Making a bootstrap see the offset charge of a loop of three Josephson junctions

Superconducting islands 1 and 2 and the ground, 0, are joined by the junctions 1–0, 1–2 (area 0.5, two pairs at a time, flux phase π) and 2–0 (two pairs at a time). A junction of the default area, 1, has capacitance C and Josephson energy 0.25, in units of e²/2C. H = 4(n − g)ᵀc⁻¹(n − g) + V, where c is the capacitance matrix in units of C, nⱼ = −i ∂/∂φⱼ counts Cooper pairs, with no cut-off, the offset charges are g = (0.25, 0), and
  V = −0.25 cos φ₁ − 0.25 cos 2φ₂ + 0.125 cos(2φ₁ − 2φ₂).
Bound the ground energy E₀.

Bounds, including those on the charging energy, ε and the shift, are rounded outwards (lower ones down, upper ones up). Gaps and percentages come from the printed numbers.

Here c = [1.5, −0.5; −0.5, 1.5], so the charging energy at g = 0 is 3n₁² + 2n₁n₂ + 3n₂². With the offsets it is 3n₁² + 2n₁n₂ + 3n₂² − 1.5n₁ − 0.5n₂ + 0.1875. With uⱼ = exp(iφⱼ), n − g has the same commutators as n, so squares alone can't prove more than the ground energy at g = 0. But charges are integers, which makes each of these products P nonnegative:
  n₁(n₁ − 1), n₂(n₂ − 1), (n₁ + n₂)(n₁ + n₂ − 1), (n₁ − n₂)(n₁ − n₂ − 1)

Subtracting
  0.9n₁(n₁ − 1) + 0.4(n₁ + n₂)(n₁ + n₂ − 1)
leaves the charging energy 1.7n₁² + 1.2n₁n₂ + 2.6n₂² − 0.2n₁ − 0.1n₂ + 0.1875, which is at least 0.1815 for all real n. Its offset can only raise the energy, so E₀ ≥ 0.1815 + min ε, where ε is the local energy of any exp F under 1.7n₁² + 1.2n₁n₂ + 2.6n₂² + V. Take
  F = 0.13 cos φ₁ + 0.02 cos 2φ₂ − 0.01 cos(2φ₁ − 2φ₂)
  ∂₁F = −0.13 sin φ₁ + 0.02 sin(2φ₁ − 2φ₂)
  ∂₂F = −0.04 sin 2φ₂ − 0.02 sin(2φ₁ − 2φ₂)
  ε = −0.017065 − 0.029 cos φ₁ + 0.015965 cos 2φ₁ − 0.042 cos 2φ₂ + 0.00312 cos(φ₁ + 2φ₂) − 0.00026 cos(φ₁ − 2φ₂) + 0.001 cos(2φ₁ − 2φ₂) + 0.00208 cos 4φ₂ − 0.00286 cos(3φ₁ − 2φ₂) − 0.0016 cos(2φ₁ − 4φ₂) + 0.00062 cos(4φ₁ − 4φ₂)
A sum of squares proves ε ≥ −0.076, so E₀ ≥ 0.1055. On the charge states (−1, 0), (0, −2), (0, 0), (0, 2), (1, 0),
  H = [4.6875, 0, −0.125, 0, 0; 0, 13.1875, −0.125, 0, 0; −0.125, −0.125, 0.1875, −0.125, −0.125; 0, 0, −0.125, 11.1875, 0; 0, 0, −0.125, 0, 1.6875],
and the vector (0.03, 0.01, 1, 0.01, 0.08) gives E₀ ≤ 0.17118.

Level L imposes ⟨O†O⟩ ≥ 0 on products of up to L of V's exponentials, or up to L − 1 and one charge, and ⟨O†PO⟩ ≥ 0 on products of up to L − 1. The duals are checked exactly. The gap is the distance to the best upper bound, relative to the shift E₀(g) − E₀(0) ≈ 0.184.

L | free moments | lower bound without P | with P | gap | seconds
1 | 21 | −0.027 | 0.142 | 0.16 | 0.04
2 | 113 | −0.013483 | 0.170556 | 2.3×10⁻⁴ | 0.5

A trial state with all |nⱼ| ≤ 15 gives E₀ ≤ 0.170598. At g = 0, the last bound without P and a similar trial state put E₀(0) in [−0.013483, −0.013469], so the shift lies in [0.184025, 0.184081].

kept at level 2 (selected cases) | lower bound | part of the full gain
no P | −0.0135 | 0%
only ⟨P⟩ ≥ 0 | 0.1633 | 96.1%
only single islands' P | 0.1705 | 100%
only P = n₁(n₁ − 1) | 0.1506 | 89.2%
only P = n₂(n₂ − 1) | −0.0135 | 0%
only P = (n₁ + n₂)(n₁ + n₂ − 1) | 0.1101 | 67.2%
everything | 0.1705 | 100%

The last optimum without P has ⟨n⟩ = g, and its least ⟨P⟩ is ⟨n₁(n₁ − 1)⟩ = −0.18, which no integer charge allows.

As the first offset varies:

g₁ | E₀, from level 2 and a trial state
0 | [−0.013483, −0.013469]
0.1 | [0.016077, 0.016099]
0.2 | [0.104529, 0.104562]
0.3 | [0.250720, 0.250772]
0.4 | [0.448944, 0.449015]